Quantum Max Cut on a graph with 7 vertices and 13 edges

On 7 qubits, hᵢⱼ = (1 − SWAPᵢⱼ)/2 projects on a singlet. Bound the top eigenvalue λ of Σ hᵢⱼ over the 13 edges 1–2, 1–4, 2–3, 2–4, 2–6, 3–4, 3–5, 3–6, 4–5, 4–6, 5–6, 5–7, 6–7.

Bounds are rounded outwards (lower ones down, upper ones up). Percentages come from the printed bounds, and the share of λ that the matching achieves is rounded down.

Any state's score bounds λ from below. A maximum cut, {1,3,6,7} | {2,4,5}, misses 2–4, 3–6, 4–5, 6–7, and scores 9/2 as a product state. Singlets on the matching 2–6, 3–4, 5–7 leave 1/4 on the other edges, and score 3 + 10/4 = 5.5.

From above, a star of d edges has Σh ≤ (d+1)/2, so the positive parts of 2⟨h⟩ − 1 form a fractional matching. Its dual, yᵢ + yⱼ ≥ 1 with y = 1/2 on every vertex, gives λ ≤ (13 + 3.5)/2 = 8.25.

Squares of Hermitian operators are nonnegative, and expand by h² = h and {hᵢⱼ, hᵢₖ} = (hᵢⱼ + hᵢₖ − hⱼₖ)/2. Images are under (1 7)(2 5)(4 6).
  (6 − 3(h₁₂ + h₂₃ + h₂₆) − 2h₂₄)² = 36 − 15(h₁₂ + h₂₃ + h₂₆) − 11h₂₄ − 4.5(h₁₃ + h₁₆ + h₃₆) − 3(h₁₄ + h₃₄ + h₄₆), weight 8, 2 images
  (2 − (h₂₃ + h₃₄ + h₃₅ + h₃₆))² = 4 − 1.5(h₂₃ + h₃₄ + h₃₅ + h₃₆) − 0.5(h₂₄ + h₂₅ + h₂₆ + h₄₅ + h₄₆ + h₅₆), weight 48
  (4 − 2(h₁₄ + h₄₆) − (h₃₄ + h₄₅))² = 16 − 8(h₁₄ + h₄₆) − 4.5(h₃₄ + h₄₅) − (h₁₃ + h₁₅ + h₃₆ + h₅₆) − 2h₁₆ − 0.5h₃₅, weight 12, 2 images
  (3 − 2(h₁₂ + h₁₄ + h₂₄))² = 9 − 6(h₁₂ + h₁₄ + h₂₄), weight 24, 2 images
  (3 − 2(h₂₃ + h₂₆ + h₃₆))² = 9 − 6(h₂₃ + h₂₆ + h₃₆), weight 11, 2 images
The weighted sum is ≥ 0, with constant 2×8×36 + 48×4 + 2×12×16 + 2×24×9 + 2×11×9 = 1782. Dropping non-edges, each coefficient of −h should reach 264:
  1–2, 5–7: 8×15 + 24×6 = 264
  1–4, 6–7: 8×3 + 12×8 + 24×6 = 264
  2–3, 3–5: 8×15 + 48×1.5 + 12×0.5 + 11×6 = 264
  2–4, 5–6: 8×11 + 48×0.5 + 12×1 + 24×6 = 268
  2–6, 4–5: 8×15 + 48×0.5 + 12×4.5 + 11×6 = 264
  3–4, 3–6: 8×3 + 8×4.5 + 48×1.5 + 12×4.5 + 12×1 + 11×6 = 264
  4–6: 2×8×3 + 48×0.5 + 2×12×8 = 264
So λ ≤ 1782/264 = 6.75.

Diagonalization certifies 6.21794 ≤ λ ≤ 6.21795. Measured from the lower end, the stars are 33% off and these squares 8.6%. At level k of a hierarchy, a semidefinite program finds the best sum of squares of degree-k polynomials in Paulis or swaps:
  Pauli level 1 (12 moments): λ ≤ 7.9153, 27% off
  swap level 1 (69 moments): λ ≤ 6.3997, 2.9% off
  Pauli level 2 (69 moments): λ ≤ 6.3439, 2.0% off
  swap level 2 (125 moments, 0.5 s): λ ≤ 6.21795, <0.001% off

Uncertified ⟨h⟩ at swap level 1 (in brackets, the top eigenstate), for one edge of each symmetry class: 0.69 (0.77) on 1–2, 0.66 (0.51) on 1–4, 0.64 (0.57) on 2–3, 0.11 (0.13) on 2–4, 0.46 (0.52) on 2–6, 0.29 (0.22) on 3–4, 0.70 (0.78) on 4–6. The relaxation puts 7.751 on the 21 pairs within {1…7}, where a total spin ≥ 1/2 allows (7 − 1)(7 + 3)/8 = 7.5. That constraint alone gives 6.3157, closing 46% of the gap.

Total spin 7/2 scores 0. For each lower total spin S, the top eigenvalue, and its bound from swap level 1 with ⟨hS²⟩ = S(S+1)⟨h⟩ imposed:
  S = 5/2, irrep [6,1], dimension 7 − 1 = 6: x/2 ≈ 3.131, where x³ − 12x² + 42x − 38 = 0; bound 3.131
  S = 3/2, irrep [5,2], dimension 21 − 7 = 14: 5.151; bound 5.216
  S = 1/2, irrep [4,3], dimension 35 − 21 = 14: 6.218; bound 6.297
Only S = 1/2 has a bound reaching λ.

By the printed squares alone, the matching achieves 5.5/6.75 ≥ 81.4% of λ.